Casimir inequalities for a spin-2 Heisenberg strip with two sites, one pentagon and one hexagon per cell

Each cell n ∈ ℤ has spins aₙ and bₙ of length 2 (ħ = 1), and

H = Σₙ [aₙ·aₙ₊₁ + aₙ·bₙ₊₁ + bₙ·aₙ₊₂].

Bound the ground-state energy per cell, e, in exact rationals by adding angular momenta.

Bounds are rounded outwards (lower ones down, upper ones up), but a fraction's decimal after ≈ is rounded to the nearest. The gap and percentages come from the printed bounds, and the one after “at most” is rounded up.

Averaged over n, let x = ⟨aₙ·aₙ₊₁⟩ and y = ⟨aₙ·bₙ₊₁ + bₙ·aₙ₊₂⟩/2, so that e = x + 2y. A block here is two groups of spins, with one coupling inside each and one between them. The pairs in a group of total length A add up to [A(A + 1) − Σs(s + 1)]/2, and groups of lengths A ≥ B have a scalar product in [−B(A + 1), AB]. A block's lowest level, averaged over its images under the lattice's symmetries, is a linear inequality on the means, and a linear program combines these.

Single bonds give x ≥ −6 and y ≥ −6, so e ≥ −6 − 12 = −18.

Blocks of three spins:
- a₁·(a₂ + b₂) ≥ −2×(4 + 1), so x + y ≥ −10 (the last optimum had −12).
- b₂·(a₁ + a₄) ≥ −2×(4 + 1), so y ≥ −5 (was −6).
Then e = (x + y) + y ≥ −10 − 5 = −15. An optimal point is x = −5, y = −5.

Blocks of four spins:
- a₃·(b₁ + a₂ + b₄) ≥ −2×(6 + 1), so x + 2y ≥ −14 (was −15).
Then e = (x + 2y) ≥ −14. An optimal point is x = −14/3, y = −14/3. Such blocks of five or six gain nothing in x and y alone.

Bring in the uncoupled p = ⟨aₙ·bₙ + bₙ·aₙ₊₁⟩/2, q = ⟨aₙ·bₙ₊₂ + bₙ·aₙ₊₃⟩/2 and r = ⟨bₙ·bₙ₊₃⟩, which must cancel in the end:
- With b₁ + a₂ + b₄ of length 0, 1, 2, 3, 4, 5 or 6, 3 a₃·(b₁ + a₂ + b₄) + b₁·a₂ + b₁·b₄ + a₂·b₄ is at least −9, −17, −24, −27, −29, −30 or −30, so 3x + 6y + p + q + r ≥ −30.
- With a₁ + a₂ of length 0, 1, 2, 3 or 4, −b₁·(a₁ + a₂) + a₁·a₂ is at least −6, −7, −7, −6 or −4, so x − 2p ≥ −7.
- With b₁ + a₂ of length 0, 1, 2, 3 or 4, −2 b₄·(b₁ + a₂) + b₁·a₂ is at least −6, −9, −11, −12 or −12, so p − 2q − 2r ≥ −12.
Then e = (4/15)(3x + 6y + p + q + r) + (1/5)(x − 2p) + (2/5)y + (2/15)(p − 2q − 2r) ≥ −8 − 7/5 − 2 − 8/5 = −13. An optimal point is x = −3, y = −5, p = 2, q = 3, r = 4.

Bring in the uncoupled t = ⟨aₙ·aₙ₊₂⟩, which must cancel in the end:
- With b₁ + a₂ + a₄ + b₄ of length 0, 1, 2, 3, 4, 5, 6, 7 or 8, 7 a₃·(b₁ + a₂ + a₄ + b₄) + 2 (b₁·a₂ + b₁·a₄ + b₁·b₄ + a₂·a₄ + a₂·b₄ + a₄·b₄) is at least −24, −43, −60, −68, −74, −78, −80, −80 or −78, so 7x + 7y + 2p + 2q + r + t ≥ −40.
- With a₁ + a₂ of length 0, 1, 2, 3 or 4, −3 b₁·(a₁ + a₂) + 2 a₁·a₂ is at least −12, −16, −18, −18 or −16, so x − 3p ≥ −9.
- With b₁ + a₃ of length 0, 1, 2, 3 or 4, −a₁·(b₁ + a₃) + b₁·a₃ is at least −6, −7, −7, −6 or −4, so y − p − t ≥ −7.
- With b₁ + b₄ of length 0, 1, 2, 3 or 4, 2 a₃·(b₁ + b₄) + b₁·b₄ is at least −6, −11, −15, −16 or −16, so 4y + r ≥ −16.
Then e = (3/23)(7x + 7y + 2p + 2q + r + t) + (2/23)(x − 3p) + (10/23)y + (3/23)(y − p − t) + (3/23)(4y + r) + (3/23)(p − 2q − 2r) ≥ −120/23 − 18/23 − 50/23 − 21/23 − 48/23 − 36/23 = −293/23 ≈ −12.7391. An optimal point is x = −63/23, y = −5, p = 48/23, q = 70/23, r = 4, t = −2/23.

All two-group blocks of up to six among seven consecutive spins (ordered a₁, b₁, a₂, …), with 9 unknowns, give e ≥ −12.6214 from 9 inequalities, a separate certificate that is not printed. The uncoupled p, q, r and t were picked with hindsight, by trying subsets of the means in this program's certificate.

From above, take products of blocks in which two groups at full length are coupled to their least total spin. The projection theorem gives the moments, and a bond between blocks has their product. Periods of 1, 2, 3 and 4 cells were searched.
- Single spins, repeated every three cells: point a₁, b₁, b₃ up and a₂, b₂, a₃ down. Then x = (−2×4 + 4)/3 = −4/3 and y = −4, so e ≤ −28/3 ≈ −9.3333.
- Pairs: nothing lower was found.
- Up to five spins, repeated every three cells: couple a₁ + a₃ + b₃ (spin 6) with a₂ to total spin 4, pointing up, so that, for example, ⟨a₁·a₂⟩ = −14/3, ⟨aᶻ₁⟩ = 28/15 and ⟨aᶻ₂⟩ = −8/5; point b₁, b₂ down. Then x = (−2×14/3 + 784/225)/3 = −1316/675 and y = (−4×56/15 − 14/3 − 224/75)/6 = −847/225, so e ≤ −6398/675 ≈ −9.4785.

Numerically, locally translation-invariant density matrices on 5 spins certify e ≥ −13.558 (0.4 s for the best cluster tried), and a matrix-product state of bond dimension 32 certifies e ≤ −11.460 (3 s). The gap between the rational bounds −12.6214 (from all two-group blocks) and −6398/675 is 3.14, about 27% of |e| ≈ 11.460. By the numerical bounds, the rational lower bound's own error is at most 37% of that gap.

The matrix-product state has x = −3.014, y = −4.223, p = 1.472, q = 3.305, r = 2.685 and t = −0.005 (uncertified). Its excess over −293/23, which includes its own error, is the sum of each inequality's slack times its multiplier:

inequality | slack | multiplier | product
7x + 7y + 2p + 2q + r + t ≥ −40 | 1.575 | 3/23 | 0.205
x − 3p ≥ −9 | 1.570 | 2/23 | 0.137
y ≥ −5 | 0.777 | 10/23 | 0.338
y − p − t ≥ −7 | 1.310 | 3/23 | 0.171
4y + r ≥ −16 | 1.793 | 3/23 | 0.234
p − 2q − 2r ≥ −12 | 1.492 | 3/23 | 0.195

These products, from the rounded means, add up to 1.280.

With coupling J on the y bonds, e = x + 2Jy. Keep to coupled pairs. Other blocks then matter too:
- a₂·(a₁ + a₃) ≥ −2×(4 + 1), so x ≥ −5.
- a₂·(a₁ + a₃ + b₃) ≥ −2×(6 + 1), so 2x + y ≥ −14.
- a₃·(b₁ + a₂ + a₄ + b₄) ≥ −2×(8 + 1), so x + y ≥ −9.

J | optimal x, y | e ≥
0 to 1/2 | −5, −4 | −5 − 8J
1/2 to 4 | −4, −5 | −4 − 10J